Electrons at fillings 2/9, 2/5 and 5/7 of graphene's N = 3 Landau level, with softened Coulomb repulsion

Spin-polarized electrons on the infinite plane are confined to graphene's N = 3 Landau level, with ν particles per flux quantum. Lengths are in magnetic lengths ℓ, and energies in e²/ℓ. The Coulomb law is softened over a length 0.6. The pair potential is v(r) = 1/√(r² + 0.36), with transform v̂(k) = 2π exp(−0.6k)/k. The level's form factor is F = 1 − (5/4)x + (1/4)x² − (1/96)x³, with x = k². We bound ε, the least interaction energy per particle less the uniform mean field, in this projected model.

Bounds are rounded outwards: lower ones and their terms down, and upper ones (the trial states' energies) up. Gaps and percentages come from the printed numbers.

The guiding centres Rⱼ have a structure factor s = ⟨|Σⱼ exp(ik·Rⱼ)|²⟩/N ≥ 0, averaged over angles and without the mean density's peak. Write x = k² and [f] = ∫s f exp(−x/2) dx. A particle has on average aₘ = 2ν − 2(−1)ᵐ + [Lₘ] ≥ 0 partners of relative angular momentum m, with Laguerre's Lₘ(x). The statistics make aₘ = 0 for even m. Pairs of holes can't be negative in number either, so aₘ ≥ 8 − 4/ν for odd m. With U = (1 − (5/4)x + (1/4)x² − (1/96)x³)² v̂/(4π), ε = ε₀ + [U]/2, where ε₀ = −½∫U exp(−x/2) dx = −0.22249, rounded down. Since s ≥ 0, any W ≤ U has [W] ≤ [U]. A certificate is a W whose moment the constraints bound from below. Interval arithmetic proves each inequality for all x > 0.

Those are the pair constraints. For three-fermion operators O, ⟨O†O + OO†⟩ ≥ 0 gives matrix conditions on the same unknowns. T2 is for a pair with odd m and a hole with angular momentum j about it, up to some m + j. Its diagonal is aₘ/4 + [ψ] ≥ 1, where ψ = 2(i!/(i + l)!) xˡ Lᵢ⁽ˡ⁾(x)² exp(−x/2), i = min(m, j) and l = |m − j|. T1 is for three particles, up to some total angular momentum, and starts with 3a₁ + a₃ ≥ 16 − 16/(3ν).

ν = 2/9.
W = 0.0208L₀ + 0.0053L₂ + 0.0077L₃ + 0.0109L₄ + 0.0102L₅ + 0.0058L₆ + 0.0021L₇ = 0.0628 − 0.1778x + 0.3269x²/2 − 0.3428x³/6 + 0.2224x⁴/24 − 0.0891x⁵/120 + 0.0205x⁶/720 − 0.0021x⁷/5040 ≤ U

x | 0.5 | 1 | 2 | 4.4 | 7 | 10.2 | 15
U | 0.08802 | 0.00003 | 0.05150 | 0.02028 | 0.03321 | 0.2368 | 0.1413
W | 0.00818 | −0.00013 | 0.03021 | 0.02006 | 0.00717 | 0.2298 | −0.2389

So [W] = 0.0456 − 0.1256ν + 0.0077a₃ + 0.0102a₅ + 0.0021a₇, and ε ≥ −0.22249 + 0.00884 = −0.21365.

ν = 2/5. Use T2 for m = 3 and j = 2, with ψ = (2/3)x(3 − 3x + (1/2)x²)² exp(−x/2). The optimum with pair constraints alone violates it, with a₃/4 + [ψ] = 0.861.
W = 0.00316L₀ − 0.0008L₂ + 0.002975L₃ + 0.00301L₄ + 0.00188L₅ + 0.00079L₆ + 0.00011L₇ + 0.0119ψ = 0.011125 − 0.034275x + 0.059145x²/2 − 0.053465x³/6 + 0.02811x⁴/24 − 0.00893x⁵/120 + 0.00156x⁶/720 − 0.00011x⁷/5040 + 0.0119ψ ≤ U

x | 0.5 | 1 | 2 | 4 | 7.2 | 10 | 14.8
U | 0.08802 | 0.00003 | 0.05150 | 0.03347 | 0.04280 | 0.2254 | 0.1575
W | 0.00850 | −0.00019 | 0.01191 | 0.01334 | 0.04271 | 0.2168 | 0.1556

So [W] = 0.01429 − 0.02225ν + 0.00188a₅ + 0.00011a₇ + 0.0119(a₃/4 + [ψ] − 1), and ε ≥ −0.22249 + 0.00269 = −0.21980.

ν = 5/7.
W = 0.0171L₀ + 0.0051L₂ + 0.006L₃ + 0.0088L₄ + 0.0082L₅ + 0.0045L₆ + 0.0015L₇ = 0.0512 − 0.1419x + 0.2569x²/2 − 0.2657x³/6 + 0.1698x⁴/24 − 0.0667x⁵/120 + 0.015x⁶/720 − 0.0015x⁷/5040 ≤ U

x | 0.5 | 1 | 2 | 4.8 | 7 | 10.8 | 15
U | 0.08802 | 0.00003 | 0.05150 | 0.00942 | 0.03321 | 0.2651 | 0.1413
W | 0.00725 | 0.00001 | 0.02364 | 0.00894 | 0.01387 | 0.2605 | −0.09268

So [W] ≥ 0.00413 + 0.006(a₃ − 12/5) + 0.0082(a₅ − 12/5) + 0.0015(a₇ − 12/5), and ε ≥ −0.22249 + 0.00206 = −0.22043.

Upper bounds come from Hartree–Fock states. Uniform occupation gives νε₀, and each density wave adds its direct energy less its exchange.

State | ν = 2/9 | ν = 2/5 | ν = 5/7
uniform occupation | −0.0494 | −0.0889 | −0.1589
stripes | −0.1814 (period 6.6) | −0.1987 (period 6.6) | −0.2092 (period 6.6)
triangular Wigner crystal | −0.1866 | −0.1884 | −0.2069 (of holes)
triangular crystal of 2-particle bubbles | −0.1958 | −0.1957 | −0.2133 (of holes)
triangular crystal of 3-particle bubbles | −0.1716 | −0.2027 | −0.2108 (of holes)
triangular crystal of 4-particle bubbles | −0.1326 | −0.1985 | −0.2017 (of holes)
triangular crystal of 5-particle bubbles | – | −0.1872 | −0.1896 (of holes)

Optimized lower bounds follow, first from the pair constraints up to a given m, and last with one group of them left out.

Constraints | ν = 2/9 | ν = 2/5 | ν = 5/7 | Time
s ≥ 0 alone | −0.2225 | −0.2225 | −0.2225 | –
m ≤ 1 | −0.2225 | −0.2225 | −0.2225 | 0.1 s
m ≤ 3 | −0.2225 | −0.2225 | −0.2225 | 0.1 s
m ≤ 5 | −0.2206 | −0.2219 | −0.2220 | 0.09 s
m ≤ 7 | −0.2135 | −0.2205 | −0.2204 | 0.09 s
m ≤ 11 | −0.2118 | −0.2202 | −0.2201 | 0.1 s
m ≤ 15 | −0.2118 | −0.2202 | −0.2200 | 0.2 s
m ≤ 19 | −0.2117 | −0.2202 | −0.2200 | 0.3 s
pairs and T1 to 15 | −0.2117 | −0.2176 | −0.2200 | 0.3 s
pairs and T2 to 4 | −0.2117 | −0.2199 | −0.2200 | 0.2 s
pairs and T2 to 10 | −0.2109 | −0.2153 | −0.2191 | 0.6 s
pairs and T1 to 15 and T2 to 16 | −0.2104 | −0.2147 | −0.2188 | 1.8 s
m ≤ 19 without the statistics' zeros | −0.2118 | −0.2205 | −0.2201 | –
m ≤ 19 without aₘ ≥ 0 | −0.2225 | −0.2225 | −0.2200 | –
m ≤ 19 without hole pairs | – | – | −0.2225 | –

With gaps relative to the best trial state's gain over uniform occupation:
At ν = 2/9, −0.2104 ≤ ε ≤ −0.1958 (10%); T1 and T2 close 8.2% of the gap that pairs leave.
At ν = 2/5, −0.2147 ≤ ε ≤ −0.2027 (11%); T1 and T2 close 31% of the gap that pairs leave.
At ν = 5/7, −0.2188 ≤ ε ≤ −0.2133 (10%); T1 and T2 close 18% of the gap that pairs leave.

The first amplitudes at the relaxations' optima are uncertified, and 0 means under 0.0005.

m | 1 | 3 | 5 | 7
pseudopotential Vₘ | 0.326 | 0.283 | 0.247 | 0.207
ν = 2/9: aₘ with pair constraints | 0.68 | 0 | 0 | 0
with T1 and T2 | 0.66 | 0 | 0 | 0
in the best trial state | 1.00 | 0.02 | 0.12 | 0.41
ν = 2/5: aₘ with pair constraints | 1.93 | 0.43 | 0 | 1.14
with T1 and T2 | 1.65 | 0.70 | 0.50 | 1.57
in the best trial state | 1.54 | 0.87 | 1.00 | 1.50
ν = 5/7: aₘ with pair constraints | 2.89 | 2.40 | 2.40 | 2.40
with T1 and T2 | 2.88 | 2.42 | 2.40 | 2.65
in the best trial state | 2.80 | 2.46 | 2.64 | 2.87